Error bounds on the dipole moment μ_z of vinylene carbonate

Vinylene carbonate, C₃H₂O₃, is the planar ring O–C(O)–O–CH–CH, numbered 1 to 5 in that order, with O6 on C2. The ring atoms lie on a circle in the yz plane, with z pointing from its centre to C2 and numbers increasing from +z towards +y, and outside bonds are radial. Its bonds, and their symmetric copies, are O1–C2 = 1.37, O3–C4 = 1.36, C4–C5 = 1.35, C2–O6 = 1.19 and C–H = 1.09 Å. Ĥ is the Coulomb Hamiltonian of 8 π electrons (36 more are frozen) in 6 orbitals: π₁² π₂² π₃² π₄² of Hartree–Fock (RHF) in cc-pVDZ, and the 2 virtual π combinations closest to the STO-3G space. Its rounded integrals define a finite-basis problem, not the continuum one. Energies are in mEh, with totals counted from E(RHF) = −339.356 Eh. The Fock levels are π₁ −727 (28% each on O1 and O3), π₂ −592 (46% each on O1 and O3), π₃ −533 (57% on O6), π₄ −362 (33% each on C4 and C5), π₅ 250 (46% each on C4 and C5) and π₆ 259 (60% on C2). Percentages are uncertified weights of orbitals on atoms and, below, of vectors in excitations i → a of the RHF determinant (only the largest are listed).

ψ is the lowest of 57 ¹A₁ states (in C₂v), and A is the dipole moment μ_z, Σqz over all charges q, about the centre of nuclear charge (in D). Operators are projected on these states. Atomic orbitals are the valence STO-3G functions, projected on the active orbitals and Löwdin-orthogonalized. Enclose ⟨A⟩ in ψ from the means E, a and standard deviations σ, Δ of Ĥ, A in trial states φ: the normalized Møller–Plesset wavefunctions through a given order. A sharp floor under the second level may be used. Bounds are rounded outwards. Widths are taken from the printed bounds; other table entries, intermediate steps and diagnostics use unrounded values.

As an exception, ratios quoted in the text come from the printed numbers. Bounds on sin θ and the margin after ± are rounded up, and the worst-case cos θ down.

The one-electron matrix of A has the rounded eigenvalues −9.39, −3.83, 0.08, 0.15, 6.31, 6.54, and the frozen electrons add −2.09. Filling the unrounded ones from either end with 4 pairs gives A₋ = −28.1 ≤ A ≤ A₊ = 24.1. Shell by shell, RHF gives −2.092 (frozen electrons) − 2×0.470 (π₁) + 2×0.465 (π₂) − 2×5.104 (π₃) + 2×3.656 (π₄) ≈ −5.0. The determinant's Δ² = 2×2.07² (π₄ → π₆) + 2×2.05² (π₃ → π₆) + 2×1.49² (π₂ → π₅) ≈ 4.63², and its σ² = 214² is 25% π₄² → π₅², 24% π₃² → π₆² and 8.5% π₃ π₄ → π₅². The second ¹A₁ level (87% π₄ → π₆), rounded down, is β = 345. A verified Cholesky factorization of Ĥ − β plus a rank-one term proves that only ψ lies below it (this step needs the whole matrix, and is not timed below).

Write ψ = φ cos θ + χ sin θ, with χ ⊥ φ. Any admixture of levels above β adds to the spread of φ's energy, so (Temple, Eckart) tan θ ≤ σ/(β − E), which for order 1 is 83.07/(345 + 41.2): at worst, sin θ = 0.2103 and cos θ = 0.9776. If B ⪰ 0 has mean b in φ, Cauchy–Schwarz gives ⟨B⟩ ≥ ⟨ψ|B|φ⟩²/b ≥ (b cos θ − Δ sin θ)²/b for a positive bracket (Weinhold). Here a = −4.97 and Δ = 4.402. For B = A + 28.1 the bracket is 23.13×0.9776 − 4.402×0.2103 = 21.69, so ⟨A⟩ ≥ −28.1 + 21.69²/23.13 ≈ −7.8. For B = 24.1 − A the bracket is 29.07×0.9776 − 4.402×0.2103 = 27.49, so ⟨A⟩ ≤ 24.1 − 27.49²/29.07 ≈ −1.8. Without Δ, the bound a ± (A₊ − A₋) sin θ = −4.97 ± 11.0 is 3.7 times as wide.

The same steps for each trial state, with the milliseconds taken to find it, give:
φ | dimension | ms | E | σ | a | Δ | sin θ ≤ | lower | upper
RHF | 1 | <0.1 | 0.0 | 214 | −4.99 | 4.63 | 0.527 | −15.3 | 7.1
order 1 | 25 | 0.3 | −41.2 | 83.1 | −4.97 | 4.40 | 0.211 | −7.8 | −1.8
order 2 | 57 | 0.4 | −48.0 | 37.2 | −4.84 | 4.38 | 0.0944 | −5.9 | −3.7
order 3 | 57 | 0.4 | −49.3 | 17.8 | −4.76 | 4.37 | 0.0451 | −5.20 | −4.30
order 4 | 57 | 0.5 | −49.6 | 8.72 | −4.71 | 4.37 | 0.0221 | −4.92 | −4.50
order 6 | 57 | 0.6 | −49.7 | 2.06 | −4.674 | 4.36 | 0.00523 | −4.720 | −4.627
order 8 | 57 | 0.7 | −49.7 | 0.434 | −4.666 | 4.36 | 0.00111 | −4.676 | −4.656

The RHF value, −4.9945, is first excluded by order 4, and order 8 proves that correlation in this space raises ⟨A⟩ by 0.318 to 0.339 D. ⟨A⟩ is negative, as order 1 is the first to prove. The width at order 8 is 6.1% of 0.330, the distance from RHF's −4.994 to the uncertified true −4.664.

Diagonalization (uncertified) gives E₀ = −49.70 and ⟨A⟩ = −4.6641, and locates the slack. For some of the trial states, the table compares the bound on sin θ that an exact E₀ would allow with the true value, and then shows what the error χ is made of and how much it changes ⟨A⟩:
φ | E − E₀ | Eckart's √((E − E₀)/(β − E₀)) | true sin θ | χ | cosine of χ and (A − a)φ | linear term, sin 2θ ⟨χ, Aφ⟩ | ⟨A⟩ − a
order 1 | 8.5 | 0.15 | 0.11 | 78% doubles | 0.31 | 0.29 | 0.30
order 2 | 1.7 | 0.067 | 0.050 | 63% doubles | 0.41 | 0.18 | 0.18
order 3 | 0.37 | 0.031 | 0.023 | 52% doubles | 0.46 | 0.092 | 0.093
order 4 | 0.081 | 0.015 | 0.010 | 41% doubles | 0.50 | 0.045 | 0.045
order 6 | 0.0039 | 0.0032 | 0.0021 | 27% quadruples | 0.51 | 0.0095 | 0.0095

At order 2, the bound on sin θ is 1.9 times the truth: it allows for an error only 395 above E₀, while the root-mean-square excitation is 752.

With order 8's sin θ ≤ 0.00111, other observables are bounded too:
observable | range | RHF | a | Δ | lower | upper
occupation of π₅, the number of electrons in that orbital | [0, 2] | 0 | 0.0720 | 0.369 | 0.0711 | 0.0729
O1–C2 spin correlation, the scalar product of the π spins on the two atoms, averaged over its C₂v images | [−0.5, 0.125] | −0.061 | −0.06061 | 0.152 | −0.06096 | −0.06027